Casimir bounds for Mn₉ as a 9-site fragment of the face-centred cubic lattice

All 9 sites are Mn³⁺ (s = 2). H = Σ J Sᵢ·Sⱼ over 18 bonds (model values, cm⁻¹):
J = 12 on 1–2, 1–3, 1–5, 1–6, 2–4, 2–6, 2–7, 3–4, 3–5, 3–6, 4–6, 4–7, 5–6, 5–9, 6–7, 6–8, 6–9, 7–8
Bound E₀, the lowest of its 1,953,125 energies, by splitting H into solvable pieces.

Bounds are rounded outwards (lower ones down, upper ones up). Gaps, the slack and its shares come from the printed numbers.

If H is a sum of pieces, E₀ is at least the sum of their lowest eigenvalues. S(A) sums the spins on the sites A, so S(A)² = Σ s(s+1) + 2Σ Sᵢ·Sⱼ. Two such spins of sizes a and b, coupled to c (written a ⊗ b → c), have S(A)·S(B) = [c(c+1) − a(a+1) − b(b+1)]/2. Images are under the 4 symmetries generated by (1 2)(3 4)(5 7)(8 9) and (1 3)(2 4).

Minimizing each bond, E₀ ≥ −18×12×2×(2 + 1) = −1296. That would need S₆·S(1…5,7,8,9) = −8×6 = −48, below its minimum −34.

A star is a site with some of its neighbours. A linear program shares the couplings among stars:
  6 S₆·S(1…5,7,8,9) ≥ −6×2×(16 + 1) = −204
  6 S₁·S(2,3,5,6) ≥ −6×2×(8 + 1) = −108; likewise S₂·S(1,4,6,7), S₃·S(1,4,5,6) and S₄·S(2,3,6,7)
  6 S₅·S(1,3,6,9) ≥ −6×2×(8 + 1) = −108; likewise S₇·S(2,4,6,8)
  6 S₈·S(6,7) ≥ −6×2×(4 + 1) = −60; likewise S₉·S(5,6)
Pairs in several pieces get their full J: 2×6 = 12 on 1–2, 1–3, 1–5, 1–6, 5–6, 5–9, 6–8 (and pairs equivalent by symmetry). So E₀ ≥ −204 − 4×108 − 2×108 − 2×60 = −972. No weights do better: ⟨Sᵢ·Sⱼ⟩ = −5.5 on 1–2, 3–4; −4 on 1–3, 1–6, 2–4, 2–6, 3–6, 4–6, 5–6, 6–7; −4.5 on 1–5, 2–7, 3–5, 4–7; −5 on 5–9, 6–8, 6–9, 7–8 obeys all such inequalities at this energy. But it makes S(1,3,5,6)² = 24 + 2×(−4×4 − 2×4.5) = −26, below its minimum 0.

Adding triangles and tetrahedra:
  6 S(1,2,6)² ≥ 0; likewise S(3,4,6)²
  6 S(1,3,5)² ≥ 0; likewise S(2,4,7)²
  6 S(5,6,9)² ≥ 0; likewise S(6,7,8)²
Subtract the squares' s(s+1) terms, 108×6 = 648. So E₀ ≥ −648. Bicliques such as S(1,4)·S(2,3,6) gain nothing.

S(A)², S(B)² and S(A)·S(B) commute, so mixed pieces are solvable too, bonded or not:
  6 S₁·S(2,3,5,6) + 1.5 S(2,3,5,6)² is least at 2 ⊗ 4 → 2: 6×(−10) + 1.5×20 = −30 [4 images]
  −3 S₁·S(4,7) + 1.5 S(4,7)² is least at 2 ⊗ 2 → 4: −3×4 + 1.5×6 = −3 [4 images]
  12 S₈·S(6,7) + 3 S(6,7)² is least at 2 ⊗ 4 → 2: 12×(−10) + 3×20 = −60 [2 images]
Pairs in several pieces get their full J: 2×6 = 12 on 1–2, 1–3; 2×3 − 2×3 = 0 on 1–4; 6 + 2×3 = 12 on 1–5, 1–6, 5–6; 3 − 3 = 0 on 1–7 (and pairs equivalent by symmetry). Subtract the squares' s(s+1) terms, 48×6 = 288. So E₀ ≥ −4×30 − 4×3 − 2×60 − 288 = −540.

Any state's mean energy bounds E₀ from above. A collinear state with 2, 3, 6 down frustrates 1–5, 2–6, 3–6, 4–7, 5–9, 7–8 and gives −12×48 + 6×48 = −288. In a coupled state Sᵢ acts as gᵢS(A) (projection theorem), with g = 1 at first. Joining A to B adds the energy K times the product S(A)·S(B), where K = Σ J gᵢgⱼ over the bonds between them:
  Align S(1,4) to 4: g = 1/2.
  Align S(2,3) to 4: g = 1/2.
  Align S(5,6) to 4: g = 1/2, inner bonds 12×4 = 48.
  S(1,4) with S(2,3), 4 ⊗ 4 → 3: product (12 − 20 − 20)/2 = −14, K = 4×12×(1/2)×(1/2) = 12, energy −168; g scales by 1/2 and 1/2.
  S(1,2,3,4) with S₈, 3 ⊗ 2 → 5: product (30 − 12 − 6)/2 = 6, K = 0, energy 0; g scales by (12 + 6)/30 = 3/5 and 2/5.
  S(1,2,3,4,8) with S₇, 5 ⊗ 2 → 3: product (12 − 30 − 6)/2 = −12, K = 2×12×(3/20) + 12×(2/5) = 8.4, energy −100.8; g scales by (30 − 12)/12 = 3/2 and −1/2.
  S(1,2,3,4,7,8) with S₉, 3 ⊗ 2 → 5: product (30 − 12 − 6)/2 = 6, K = 0, energy 0; g scales by (12 + 6)/30 = 3/5 and 2/5.
  S(1,2,3,4,7,8,9) with S(5,6), 5 ⊗ 4 → 1: product (2 − 30 − 20)/2 = −24, K = 6×12×(27/200)×(1/2) + 12×(−3/10)×(1/2) + 12×(9/25)×(1/2) + 2×12×(2/5)×(1/2) = 10.02, energy −240.48.
So E₀ ≤ 48 − 168 − 100.8 − 240.48 = −461.28, with S = 1.

method | certified E₀ | relative gap to −490.90
18 bonds | ≥ −1296.00 | 164%
+ 315 stars | ≥ −972.00 | 98.0%
+ 14 triangles and tetrahedra | ≥ −648.00 | 32%
+ 27 bicliques | ≥ −648.00 | 32%
10 pieces as above | ≥ −540.00 | 10%
best mixed pieces found (0.3 s) | ≥ −531.03 | 8.2%
SDP, ⟨O†O⟩ ≥ 0 for O linear in the spins (14 moments, <0.1 s) | ≥ −603.44 | 23%
SDP, O quadratic (216 moments, 0.2 s) | ≥ −505.19 | 2.9%
collinear | ≤ −288.00 | 41%
coupled | ≤ −461.28 | 6.0%
matrix-product state (80 multiplets kept, S = 2, 3 s) | ≤ −490.90 | 0

Uncertified ⟨Sᵢ·Sⱼ⟩, averaged over images, in the matrix-product state (coupled state in brackets): −3.83 (−3.50) on 1–2, −1.90 (−3.50) on 1–3, −2.67 (−1.71) on 1–5, −1.43 (−1.62) on 1–6, 1.54 (3.80) on 5–6, −4.39 (−4.80) on 5–9, −3.69 (−4.56) on 6–8. The last split's slack, −490.9 + 540 = 49.1, divides among its pieces by how far their means in that state (from unrounded correlations) exceed their minima:
piece | mean | minimum | share with images
6 S₁·S(2,3,5,6) + 1.5 S(2,3,5,6)² | −25.16 | −30 | 39%
12 S₈·S(6,7) + 3 S(6,7)² | −51.7 | −60 | 34%
−3 S₁·S(4,7) + 1.5 S(4,7)² | 0.3 | −3 | 27%